Young-diagram inequalities for the SU(4) bond-alternating chain

For each n ∈ ℤ, the sites aₙ and bₙ have four states (colours), P swaps two sites, and

H = Σₙ [2 P(aₙ, bₙ) + 3 P(bₙ, aₙ₊₁)].

Bound the ground-state energy per cell, e, in exact rationals.

Bounds and percentage ranges are rounded outwards (lower ends down, upper ends up), but values after ≈ are rounded to the nearest. The gap and percentages come from the printed bounds.

Averaged over n, let x = ⟨P(aₙ, bₙ)⟩ and y = ⟨P(bₙ, aₙ₊₁)⟩, so that e = 2x + 3y. A block here is two groups of sites, with one coupling inside each and one between them. The sum P(A) of all swaps in a group equals Σ(column − row) over the boxes of its Young diagram, which has at most four rows and is written by row lengths. The swaps across are P(A; B) = P(A ∪ B) − P(A) − P(B), and α⊗β → γ gives the diagrams of A, B and A ∪ B. A block's lowest level, averaged over its images under the lattice's symmetries, is a linear inequality on the means, and a linear program combines these.

Single bonds give x ≥ −1 and y ≥ −1, so e ≥ −2 − 3 = −5. Such blocks of three, four, five or six gain nothing in x and y alone.

Bring in the uncoupled p = ⟨P(aₙ, aₙ₊₁) + P(bₙ, bₙ₊₁)⟩/2, which must cancel in the end:
- 2P(a₁, a₂; b₁) − P(a₁, a₂) is least for [11]⊗[1] → [111], at 2(−3 + 1) − (−1) = −3, tied with [2]⊗[1] → [21], so 2x + 2y − p ≥ −3.
- P(a₁, b₁, b₂, a₃; a₂) is least for [211]⊗[1] → [2111], at −5 + 2 = −3, so x + y + 2p ≥ −3.
Then e = (4/5)(2x + 2y − p) + (2/5)(x + y + 2p) + y ≥ −12/5 − 6/5 − 1 = −23/5 = −4.6. An optimal point is x = −4/5, y = −1, p = −3/5.

Bring in the uncoupled q = ⟨P(aₙ, bₙ₊₁)⟩, r = ⟨P(bₙ, aₙ₊₂)⟩ and t = ⟨P(aₙ, aₙ₊₂) + P(bₙ, bₙ₊₂)⟩/2, which must cancel in the end:
- 2P(a₂, b₂, a₃, b₃; b₁, a₄) + 3P(a₂, b₂, a₃, b₃) is least for [1111]⊗[11] → [2211], at 2(−5 + 6 + 1) + 3×(−6) = −14, tied with [1111]⊗[2] → [3111] and [211]⊗[2] → [2211], so 6x + 7y + 10p + 3q + 4r + 4t ≥ −14.
- 3P(a₁, b₁, a₃; a₂) − P(a₁, b₁, a₃) is least for [111]⊗[1] → [1111], at 3(−6 + 3) − (−3) = −6, tied with [21]⊗[1] → [211] and [3]⊗[1] → [31], so −x + 3y + 6p − r − t ≥ −6.
- 2P(a₁, b₂; b₁) − P(a₁, b₂) is least for [11]⊗[1] → [111], at 2(−3 + 1) − (−1) = −3, tied with [2]⊗[1] → [21], so 2x + 2p − q ≥ −3.
Then e = (10/11)(2x + 2y − p) + (1/44)(6x + 7y + 10p + 3q + 4r + 4t) + (1/11)(−x + 3y + 6p − r − t) + (3/44)(2x + 2p − q) + (3/4)y ≥ −30/11 − 7/22 − 6/11 − 9/44 − 3/4 = −50/11 ≈ −4.5455. An optimal point is x = −17/22, y = −1, p = −6/11, q = 4/11, r = −3/22, t = 7/11.

All two-group blocks of up to six among seven consecutive sites (ordered a₁, b₁, a₂, …), with 9 unknowns, stay at −50/11. The uncoupled p, q, r and t were picked with hindsight, by trying subsets of the means in this program's certificate.

From above, take products of antisymmetrized blocks. A swap is −1 inside one, and between blocks its mean is the chance of equal colours. Periods of 1, 2, 3 and 4 cells were searched.
- Single sites, repeated every cell: give colour 1 to a₁ and colour 2 to b₁. Then x = 0 and y = 0, so e ≤ 0.
- Pairs, repeated every two cells: antisymmetrize b₁a₂ in colours {1, 2} and b₂a₃ in colours {3, 4}. Then x = 0 and y = −1, so e ≤ −3.
- Up to four sites, repeated every two cells: antisymmetrize b₁a₂b₂a₃ in a singlet. Then x = (1/4 − 1)/2 = −3/8 and y = −1, so e ≤ −15/4 = −3.75.

Numerically, weighted clusters of 8 sites certify e ≥ −4.355 (0.8 s), and a matrix-product state of bond dimension 32 certifies e ≤ −4.151 (2 s). The gap between the rational bounds −50/11 and −15/4 is 0.795, about 15% of the best upper bound's depth below the infinite-temperature energy of 1.25. By the numerical bounds, the rational lower bound's own error is 23 to 50% of that gap.

The matrix-product state has x = −0.726, y = −0.900, p = −0.349, q = 0.305, r = 0.007 and t = 0.371 (uncertified).